A wire network of nine cells at flux 1/12 per square

· · 1 2 · ·
· 3 4 · · 5
6 7 4 8 9 5
6 · · · · ·

Equal digits mark the unit squares of one cell, and thin wires follow the cells' outlines. With f = 1/12 flux quanta per square, bound the lowest eigenvalue λ of (−i d/ds − a)², where a is the vector potential along a wire and junctions are Kirchhoff. In a superconductor, λ sets the Little–Parks shift of Tc.

Bounds are rounded outwards (lower ones down, upper ones up). Percentages come from the printed bounds.

From the picture's lower left corner, the junctions are at A(3, 4), B(2, 3), C(3, 3), D(1, 2), E(2, 2), F(3, 2), G(4, 2), H(5, 2), I(1, 1), J(2, 1), K(3, 1), L(4, 1), M(5, 1). A ring of length P whose flux is δ from an integer costs at least (2πδ/P)². Share out each wire's kinetic energy among rings:

cells enclosed | wires | P | flux | level | share | share×level ≥
1 | AB AC BC | 4 | 1/12 | π²/576 | 1/10 | 0.0017
2 | AC AC′ | 4 | 1/12 | π²/576 | 1/2 | 0.0085
3 | BD BE DE | 4 | 1/12 | π²/576 | 2/5 | 0.0068
5 | HM HM′ | 6 | 1/6 | π²/324 | 1/2 | 0.0152
6 | DI DI′ | 6 | 1/6 | π²/324 | 1/5 | 0.0060
9 | GH GL HM LM | 4 | 1/12 | π²/576 | 1/10 | 0.0017
1, 2 | AB AC′ BC | 6 | 1/6 | π²/324 | 3/10 | 0.0091
5, 9 | GH GL HM′ LM | 8 | 1/4 | π²/256 | 2/5 | 0.0154
6, 7 | DE DI′ EJ IJ | 8 | 1/4 | π²/256 | 3/10 | 0.0115
8, 9 | FG FK GH HM KL LM | 6 | 1/6 | π²/324 | 1/5 | 0.0060
1, 4, 8 | AB AC BE CF EJ FG GL JK KL | 10 | 1/3 | π²/225 | 1/10 | 0.0043
3, 4, 8 | BC BD CF DE EJ FG GL JK KL | 10 | 1/3 | π²/225 | 1/10 | 0.0043
3, 6, 7 | BD BE DI′ EJ IJ | 10 | 1/3 | π²/225 | 1/10 | 0.0043
4, 8, 9 | BC BE CF EJ FG GH HM JK KL LM | 10 | 1/3 | π²/225 | 1/10 | 0.0043
1, 4, 6, 7 | AB AC BE CF DE DI′ FK IJ JK | 14 | 1/2 | π²/196 | 1/10 | 0.0050
3, 4, 6, 7 | BC BD CF DI′ FK IJ JK | 12 | 1/2 | π²/144 | 1/10 | 0.0068
4, 5, 8, 9 | BC BE CF EJ FG GH HM′ JK KL LM | 14 | 1/2 | π²/196 | 1/10 | 0.0050
1, 2, 3, 4, 7 | AB AC′ BD CF DI FK IJ JK | 12 | 1/2 | π²/144 | 1/5 | 0.0137
1, 3, 4, 7, 8 | AB AC BD CF DI FG GL IJ JK KL | 12 | 1/2 | π²/144 | 1/10 | 0.0068
1, 4, 7, 8, 9 | AB AC BE CF DE DI FG GH HM IJ JK KL LM | 14 | 1/2 | π²/196 | 1/10 | 0.0050

No wire's shares may exceed 1 in all, and each wire collects share×level from every ring through it. The phase θ is for later.

wire | cells beside it | ℓ | θ = 2πf∫x dy | share used | cost per probability
AB | 1 | 2 | −π/3 | 1 | 0.0017 + 0.0091 + 0.0043 + 0.0050 + 0.0137 + 0.0068 + 0.0050 = 0.0456
AC | 1, 2 | 1 | −π/2 | 1 | 0.0017 + 0.0085 + 0.0043 + 0.0050 + 0.0068 + 0.0050 = 0.0313
AC′ | 2 | 3 | −2π/3 | 1 | 0.0085 + 0.0091 + 0.0137 = 0.0313
BC | 1, 4 | 1 | 0 | 4/5 | 0.0017 + 0.0091 + 0.0043 + 0.0043 + 0.0068 + 0.0050 = 0.0312
BD | 3 | 2 | −π/6 | 1 | 0.0068 + 0.0043 + 0.0043 + 0.0068 + 0.0137 + 0.0068 = 0.0427
BE | 3, 4 | 1 | −π/3 | 1 | 0.0068 + 0.0043 + 0.0043 + 0.0043 + 0.0050 + 0.0050 + 0.0050 = 0.0347
CF | 4 | 1 | −π/2 | 1 | 0.0043 + 0.0043 + 0.0043 + 0.0050 + 0.0068 + 0.0050 + 0.0137 + 0.0068 + 0.0050 = 0.0552
DE | 3, 7 | 1 | 0 | 1 | 0.0068 + 0.0115 + 0.0043 + 0.0050 + 0.0050 = 0.0326
DI | 6, 7 | 1 | −π/6 | 3/5 | 0.0060 + 0.0137 + 0.0068 + 0.0050 = 0.0315
DI′ | 6 | 5 | π/6 | 4/5 | 0.0060 + 0.0115 + 0.0043 + 0.0050 + 0.0068 = 0.0336
EJ | 4, 7 | 1 | −π/3 | 4/5 | 0.0115 + 0.0043 + 0.0043 + 0.0043 + 0.0043 + 0.0050 = 0.0337
FG | 8 | 1 | 0 | 4/5 | 0.0060 + 0.0043 + 0.0043 + 0.0043 + 0.0050 + 0.0068 + 0.0050 = 0.0357
FK | 4, 8 | 1 | −π/2 | 3/5 | 0.0060 + 0.0050 + 0.0068 + 0.0137 = 0.0315
GH | 9 | 1 | 0 | 1 | 0.0017 + 0.0154 + 0.0060 + 0.0043 + 0.0050 + 0.0050 = 0.0374
GL | 8, 9 | 1 | −2π/3 | 4/5 | 0.0017 + 0.0154 + 0.0043 + 0.0043 + 0.0068 = 0.0325
HM | 5, 9 | 1 | −5π/6 | 1 | 0.0152 + 0.0017 + 0.0060 + 0.0043 + 0.0050 = 0.0322
HM′ | 5 | 5 | −7π/6 | 1 | 0.0152 + 0.0154 + 0.0050 = 0.0356
IJ | 7 | 1 | 0 | 1 | 0.0115 + 0.0043 + 0.0050 + 0.0068 + 0.0137 + 0.0068 + 0.0050 = 0.0531
JK | 4 | 1 | 0 | 1 | 0.0043 + 0.0043 + 0.0043 + 0.0050 + 0.0068 + 0.0050 + 0.0137 + 0.0068 + 0.0050 = 0.0552
KL | 8 | 1 | 0 | 4/5 | 0.0060 + 0.0043 + 0.0043 + 0.0043 + 0.0050 + 0.0068 + 0.0050 = 0.0357
LM | 9 | 1 | 0 | 1 | 0.0017 + 0.0154 + 0.0060 + 0.0043 + 0.0050 + 0.0050 = 0.0374

The cheapest wire bounds the whole, so λ ≥ 0.0312, set by BC. From above, London's trial state has constant modulus. If its phase winds (0, 0, 0, 0, 0, 0, 0, 0, 0) times around the cells, its loop currents 2πj obey Kirchhoff's equations, with lengths as resistances and winding − flux as the source:

4j₁ − j₂ − j₄ = −1/12
−j₁ + 4j₂ = −1/12
4j₃ − j₄ − j₇ = −1/12
−j₁ − j₃ + 6j₄ − j₇ − j₈ = −1/6
6j₅ − j₉ = −1/6
6j₆ − j₇ = −1/6
−j₃ − j₄ − j₆ + 4j₇ = −1/12
−j₄ + 4j₈ − j₉ = −1/12
−j₅ − j₈ + 4j₉ = −1/12

Thus j ≈ (−0.044032, −0.031841, −0.050593, −0.060953, −0.034623, −0.037458, −0.058084, −0.046340, −0.041074), and Σj×(right side) ≈ 0.044836. Times 4π², over the total length 33, this gives λ ≤ 0.05364. The windings (0, 0, 0, 1, 0, 0, 0, 0, 0) give the next-lowest value, 0.1581.

Solving on each wire gives an exact count. The levels below k² number Σ⌊kℓ/π⌋ plus the negative pivots of the Hermitian matrix with diagonal Σ cot kℓ and off-diagonals −Σexp(iθ)/sin kℓ.

Here every kℓ is below π, so only the pivots count.

k | pivots, A to M | count
0.2303 | 7.49, 11.9, 6.64, 10.4, 7.63, 9.44, 10.8, 7.19, 5.52, 4.43, 5.84, 5.86, 0.0023 | 0
0.2304 | 7.49, 11.9, 6.64, 10.4, 7.62, 9.43, 10.8, 7.19, 5.52, 4.42, 5.84, 5.85, −0.0035 | 1

The count gives 0.053038 ≤ λ ≤ 0.053085. The rings reach 59% of that upper bound, and London's exceeds it by 1.0%.

The three methods at this and other fields:

flux f | rings' bound, best shares | λ | London's bound | windings
1/20 | 0.0116 | 0.0192 to 0.0193 | 0.0194 | (0, 0, 0, 0, 0, 0, 0, 0, 0)
1/12 | 0.0324 | 0.053038 to 0.053085 | 0.0537 | (0, 0, 0, 0, 0, 0, 0, 0, 0)
1/10 | 0.0440 | 0.0759 to 0.0760 | 0.0773 | (0, 0, 0, 0, 0, 0, 0, 0, 0)
1/5 | 0.0875 | 0.194 to 0.195 | 0.210 | (0, 0, 0, 1, 0, 0, 0, 0, 0)
3/10 | 0.102 | 0.212 to 0.213 | 0.254 | (0, 0, 0, 1, 1, 1, 0, 0, 0)
2/5 | 0.0552 | 0.168 to 0.169 | 0.386 | (1, 0, 0, 1, 1, 1, 0, 0, 0)
1/2 | 0.0925 | 0.143 to 0.144 | 0.364 | (0, 1, 0, 1, 1, 1, 1, 1, 0)